Two strictly correlated electrons in a double dot

In the continuous plane, the density ρ is a sum of normalized Gaussians ∝ exp(−a|r − R|²) with centres R on the z axis: weight 1.1 with a = 1 at z = 0 and weight 0.9 with a = 1 at z = 1.5. At distance d the two electrons repel with 1/d. V is the least mean repulsion of any plan, a joint distribution of their positions with density ρ.

Bounds on V are rounded outwards (lower ones down, upper ones up). Percentages come from the printed numbers.

Let s be the distance from the z axis. Each electron has ⟨z⟩ = 0.675, a variance of 1.06 in z, and ⟨s²⟩ = 0.500. The mean d² is at most 4(1.06 + 0.500), which would need a fixed centre of mass. As 1/d is falling and convex in d², V ≥ 0.400, which misses by 11% of V (in percentages, the best upper bound below stands for V). Independent electrons would repel by 1.01 (uncertified).

Putting them on opposite sides of the axis keeps ρ and maximizes d² = (z − z′)² + (s + s′)², which leaves a transport problem in the half-plane of (z, s). On a mesh, a plan that pairs cells gives an upper bound. A bilinear Kantorovich potential with u(r) + u(r′) ≤ 1/d everywhere gives V ≥ ∫ρu. Both allow for the curvature of 1/d, at most 2/d³, inside the cells, and for the density beyond the mesh.
cells | V ≥ | V ≤ | gap/V | time
18×6 | 0.408 | 0.459 | 11% | 0.2 s
30×10 | 0.4408 | 0.4532 | 2.8% | 0.4 s
48×16 | 0.4480 | 0.4515 | 0.78% | 3 s
72×24 | 0.44952 | 0.45090 | 0.31% | 21 s
108×36 | 0.45006 | 0.45067 | 0.14% | 160 s

Moving the dots, with their shapes fixed (72×24 cells):
centres | V ≥ | V ≤
0, 0.375 | 0.5562 | 0.5586
0, 0.75 | 0.5297 | 0.5319
0, 2.25 | 0.3678 | 0.3687

The rest is uncertified, from the finest mesh. For an electron at a given z, the table has the density per unit length, the mean number to its left, its partner's mean position and distance, u on and off the axis, and half the Hartree potential on the axis, which an independent partner would give. Only the potentials' slopes are comparable.
z | per length | number to the left | partner's z | distance | u, s = 0 | u, s = 0.6 | ½v_H
−1 | 0.23 | 0.09 | 1.1 | 2.3 | 0.117 | 0.094 | 0.82
−0.5 | 0.49 | 0.27 | 1.4 | 2.2 | 0.219 | 0.188 | 1.11
0 | 0.67 | 0.57 | 1.7 | 2.2 | 0.320 | 0.277 | 1.32
0.5 | 0.67 | 0.91 | 1.7 | 2.3 | 0.407 | 0.340 | 1.38
1 | 0.62 | 1.23 | −0.5 | 2.2 | 0.376 | 0.317 | 1.34
1.5 | 0.57 | 1.53 | −0.3 | 2.2 | 0.276 | 0.237 | 1.22
2 | 0.41 | 1.78 | 0.008 | 2.2 | 0.174 | 0.147 | 1.01
2.5 | 0.19 | 1.93 | 0.3 | 2.4 | 0.077 | 0.058 | 0.75

The plan has a correlation coefficient of −0.56 along the axis and −0.70 across it. Its mean d² is 4.992, against the limit of 6.24, and d has mean 2.229 and spread 0.15. With 1.07 electrons below z = 0.75, both lie on one side of it with probability 0.07; the least possible is 0.07, and independence gives 0.50.